Bose–Bose mixture on the zincblende lattice at filling 1/2 + 1/2

Each site of the infinite zincblende lattice (the diamond net, with A and B sites alternating) holds any number of bosons a and b, with n = n_a + n_b. An A site (1/2 of all) has 4 neighbours, and a B site has 4 neighbours.
H = −Σ_⟨ij⟩ K_ij + Σ u_i, with K_ij = a_i†a_j + b_i†b_j + h.c. and u = 8n_a(n_a − 1) + 8n_b(n_b − 1) − 4n_a n_b, to which B sites add 6n.
Bound e, the lowest energy per site at mean density ⟨n_a⟩ = 1/2 and ⟨n_b⟩ = 1/2.

Bounds and percentage ranges are rounded outwards (lower ends down, upper ends up). Gaps and other percentages come from the printed numbers.

Anderson's bound writes H as a sum of overlapping cluster Hamiltonians h, each at least its lowest level. Single bonds need no chemical potential here. Each h conserves N = Σ n, so small N can be diagonalized (levels at or near the minimum are rounded down, to certified floors). For the tail of large N, h is bounded by a sum of one-site floors, since ±K_ij ≤ n_i + n_j, and minimizing over the composition gives u ≥ 3n² − 8n before the shift on B.
A bond, from A to B, has h = −K₁₂ + ¼u₁ + ¼u₂. On |0, ab⟩, |b, a⟩, |a, b⟩, |ab, 0⟩ it is [2, −1, −1, 0; −1, 3/2, 0, −1; −1, 0, 3/2, −1; 0, −1, −1, −1]. For N = 0…5 the lowest levels, with their (N_a, N_b), are 0, −0.5 (1, 0), −1.7395 (1, 1), −1 (2, 1), −0.844 (2, 2), 1.307 (3, 2). For whole n the floor is 0.75n² − 3n ≥ 2n − 8.25 on A and 0.75n² − 1.5n ≥ 2n − 4 on B, so h ≥ 2N − 12.25, which is at least −0.25 from N = 6 on. So e ≥ 2 × (−1.7395) ≥ −3.479.

For the star of bonds around an A site, let h be 0.24u − 0.02n at the centre, plus the mean of 0.13u − 0.12n − 0.68K over its 4 neighbours. For N = 0…7 the lowest levels, with their (N_a, N_b), are 0, −0.28 (1, 0), −1.195 (1, 1), −1.176 (2, 1), −1.2018 (2, 2), −1.151 (3, 2), −1.137 (3, 3), −1.049 (4, 3), and none is below −0.997 from there to N = 15. For whole n the floor is 0.72n² − 2.62n ≥ 0.42n − 3.2 on the centre and 0.0975n² − 0.265n ≥ 0.42n − 1.18 on each of 4 tips, so h ≥ 0.42N − 7.92, which is at least −1.2 from N = 16 on.
For the star of bonds around a B site, let h be 0.87u + 1.68n at the centre, plus the mean of 0.76u + 1.58n − 3.32K over its 4 neighbours. For N = 0…11 the lowest levels, with their (N_a, N_b), are 0, −0.004 (1, 0), −0.359 (1, 1), −0.354 (2, 1), −0.641 (2, 2), −0.578 (3, 2), −0.802 (3, 3), −0.631 (4, 3), −0.8119 (4, 4), 0.889 (5, 4), 2.319 (5, 5), 4.275 (6, 5), and none is below 6.029 from there to N = 14. For whole n the floor is 2.61n² − 3.38n ≥ 2n − 2.77 on the centre and 0.57n² − 1.955n ≥ 2n − 6.735 on each of 4 tips, so h ≥ 2N − 29.71, which is at least 0.29 from N = 15 on.
The stars add up to H with u replaced by u + 1.56n, so e ≥ −1.56 + 1/2 × (−1.2018) + 1/2 × (−0.8119) ≥ −2.567.

Trial states bound e from above. The best Gutzwiller product of one-site states that was found has probabilities P(0), P(1), … ≈ 0.010, 0.097, 0.876, 0.017, <0.001, … with |⟨a⟩| = 0.36 and |⟨b⟩| = 0.36 on A, and 0.905, 0.090, 0.005, <0.001, … with |⟨a⟩| = 0.22 and |⟨b⟩| = 0.22 on B. From its unrounded amplitudes, on-site energy −1.382 and hopping −0.634 give e ≤ −2.016. Products of clusters of 2 sites, holding 1/4 of the bonds, give −2.100. Those of 3 sites, holding 1/3 of the bonds, give −2.133.

In the table, a cluster's bonds first have equal weights within a class, each with its share of its ends. Then each u, n_a, n_b and bond gets its own weight. The chemical potential is optimized for every entry. Sectors up to the listed N are certified one by one, on symmetric states, which hold the lowest level by Perron–Frobenius. An asterisk means that the tail's floor is reached, so a higher N could do better. Gaps from the reweighted bounds to −2.133 are relative to T = 0.267, the size of the hopping energy in the cluster product.
clusters | sites | N ≤ | states in the largest sector | e ≥ (equal) | e ≥ (reweighted) | gap | seconds
bonds | 2 | 18 | 100 | −3.479 | −3.479 | 504% | 1
pairs of adjacent bonds | 3, 3 | 15 | 820 | −3.074 | −2.923* | 296% | 15
stars | 5, 5 | 15 | 8579 | −2.704 | −2.563* | 161% | 31

For the stars, leaving the weights of n, of u or of the bonds unoptimized gives −2.631, −2.576 or −2.567. With all weights free, also making equivalent sites agree on every P(n) up to n = 4 gives −2.544. Thus −2.544 ≤ e ≤ −2.133, and the Gutzwiller bound is too high by 43% to 198% of T.

With the hopping scaled by s, using reweighted bonds:
s | e ≥ | Gutzwiller e ≤
1/4 | −2.100 | −1.999
1/2 | −2.394 | −1.999
3/4 | −2.864 | −1.999
5/4 | −4.202 | −2.378
3/2 | −5.001 | −2.964
2 | −6.737 | −4.427
As e is concave in s, the true hopping energy at s = 1 is at least (−6.737 + 2.133)/1 = −4.604 and at most (−2.133 + 2.1)/0.75 = −0.044.